Testing the harmonic approximation for a hindered plane rotor

(a) A plane rotor has H = −d²/dθ² + V with V = −(1/2) cos 2θ, on 2π-periodic functions and in units of its rotational constant. E₀ is its lowest energy. Let C be the estimate of E₀ from the harmonic approximation at the minimum of V. Prove or refute the claim E₀ ≥ C.
(b) As in (a), with V = −cos 2θ.
(c) As in (a), with V = −2 cos 2θ.

Bounds are rounded outwards (lower ones down, upper ones up), and in the proof C is rounded towards E₀. Gaps and percentages come from the rounded numbers as printed.

(a) The ground state has no node, so work among states even in θ. With c = cos θ ∈ [−1, 1], V = 1/2 − c².

V is least at θ = 0, where V ≈ −1/2 + θ², a 1-dimensional oscillator. So C = −1/2 + 1 = 1/2 = 0.5.

Take ψ = 1 + c²/4, so that ψ′ = −(c/2) sin θ. Averaging over the normalized measure, ⟨cⁿ⁺²⟩/⟨cⁿ⟩ = (n + 1)/(n + 2) and odd moments vanish, so ⟨c²⟩ = 1/2, ⟨c⁴⟩ = 3/8 and ⟨c⁶⟩ = 5/16. Then
  norm = ⟨c⁴/16 + c²/2 + 1⟩ = 3/128 + 1/4 + 1 = 163/128
  kinetic = ⟨−c⁴/4 + c²/4⟩ = −3/32 + 1/8 = 1/32
  potential = ⟨−c⁶/16 − 15c⁴/32 − 3c²/4 + 1/2⟩ = −5/256 − 45/256 − 3/8 + 1/2 = −9/128
and E₀ ≤ (1/32 − 9/128)/(163/128) = −5/163 < −0.03067. That is less than C, so the claim is false.

A valid lower bound. For real W(θ), integrating ‖ψ′ + Wψ‖² by parts gives H = A†A + U, with A = d/dθ + W and U = V + W′ − W². As A†A ≥ 0, E₀ ≥ inf U, and a number lies under U if the difference can be written with no negative term. With W = ac sin θ, U = a²c⁴ + (−a² + 2a − 1)c² + 1/2 − a, and inf U is largest near a = 0.475. For W = (c/2) sin θ,
  W′ = c² − 1/2 and W² = c²/4 − c⁴/4
  U = c⁴/4 − c²/4
  U + 1/16 = c⁴/4 − c²/4 + 1/16 = (1/4)(c² − 1/2)² ≥ 0
so E₀ ≥ −1/16 = −0.0625.

So −0.06250 ≤ E₀ ≤ −0.03067, a gap of 6.8% of the zero-point energy (0.469). Numerically (uncertified) E₀ ≈ −0.031039. On the same scale the lower bound misses it by 6.7%, and the upper by 0.079%. C = 0.5 lies above the numerical E₀ by 113% of that scale.

(b) With c = cos θ ∈ [−1, 1], V = 1 − 2c².

V is least at θ = 0, where V ≈ −1 + 2θ², a 1-dimensional oscillator. So C = −1 + √2 > 0.4142.

Take ψ = 1 + c²/2, so that ψ′ = −c sin θ. Averaging over the normalized measure, ⟨cⁿ⁺²⟩/⟨cⁿ⟩ = (n + 1)/(n + 2) and odd moments vanish, so ⟨c²⟩ = 1/2, ⟨c⁴⟩ = 3/8 and ⟨c⁶⟩ = 5/16. Then
  norm = ⟨c⁴/4 + c² + 1⟩ = 3/32 + 1/2 + 1 = 51/32
  kinetic = ⟨−c⁴ + c²⟩ = −3/8 + 1/2 = 1/8
  potential = ⟨−c⁶/2 − 7c⁴/4 − c² + 1⟩ = −5/32 − 21/32 − 1/2 + 1 = −5/16
and E₀ ≤ (1/8 − 5/16)/(51/32) = −2/17 < −0.1176. That is less than C, so the claim is false.

A valid lower bound. With W = (bc³ + ac) sin θ, U = b²c⁸ + (2ab − b²)c⁶ + (a² − 2ab + 4b)c⁴ + (−a² + 2a − 3b − 2)c² + 1 − a, and inf U is largest near a = 1.08 and b = −0.211. For W = (107c/100 − 41c³/200) sin θ,
  W′ = −41c⁴/50 + 551c²/200 − 107/100 and W² = −1681c⁸/40000 + 19229c⁶/40000 − 3959c⁴/2500 + 11449c²/10000
  U = 1681c⁸/40000 − 19229c⁶/40000 + 1909c⁴/2500 − 3899c²/10000 − 7/100
  U + 27/200 = (1 − c²)[(c² − 2/5)²(10127/25000 − 1681c²/40000) + 92c²/15625 + 117/625000] ≥ 0
so E₀ ≥ −27/200 = −0.135.

So −0.1350 ≤ E₀ ≤ −0.1176, a gap of 2.0% of the zero-point energy (0.878). Numerically (uncertified) E₀ ≈ −0.12177. On the same scale the lower bound misses it by 1.5%, and the upper by 0.47%. C ≈ 0.41421 lies above the numerical E₀ by 61% of that scale.

(c) With c = cos θ ∈ [−1, 1], V = 2 − 4c².

V is least at θ = 0, where V ≈ −2 + 4θ², a 1-dimensional oscillator. So C = −2 + 2 = 0.

Take ψ = 1 + 2c², so that ψ′ = −4c sin θ. Averaging over the normalized measure, ⟨cⁿ⁺²⟩/⟨cⁿ⟩ = (n + 1)/(n + 2) and odd moments vanish, so ⟨c²⟩ = 1/2, ⟨c⁴⟩ = 3/8 and ⟨c⁶⟩ = 5/16. Then
  norm = ⟨4c⁴ + 4c² + 1⟩ = 3/2 + 2 + 1 = 9/2
  kinetic = ⟨−16c⁴ + 16c²⟩ = −6 + 8 = 2
  potential = ⟨−16c⁶ − 8c⁴ + 4c² + 2⟩ = −5 − 3 + 2 + 2 = −4
and E₀ ≤ (2 − 4)/(9/2) = −4/9 < −0.444. That is less than C, so the claim is false.

A valid lower bound. With W = (bc³ + ac) sin θ, U = b²c⁸ + (2ab − b²)c⁶ + (a² − 2ab + 4b)c⁴ + (−a² + 2a − 3b − 4)c² + 2 − a, and inf U is largest near a = 2.06 and b = −0.563. For W = (2c − c³/2) sin θ,
  W′ = −2c⁴ + 11c²/2 − 2 and W² = −c⁸/4 + 9c⁶/4 − 6c⁴ + 4c²
  U = c⁸/4 − 9c⁶/4 + 4c⁴ − 5c²/2
  U + 21/40 = c⁸/4 − 9c⁶/4 + 4c⁴ − 5c²/2 + 21/40 = (c² − 1/2)²[(1 − c²)(7/4 − c²/4) + 1/12] + (5/48)(c² − 4/5)² ≥ 0
so E₀ ≥ −21/40 = −0.525.

So −0.525 ≤ E₀ ≤ −0.444, a gap of 5.3% of the zero-point energy (1.54). Numerically (uncertified) E₀ ≈ −0.4551. On the same scale the lower bound misses it by 4.5%, and the upper by 0.72%. C = 0 lies above the numerical E₀ by 30% of that scale.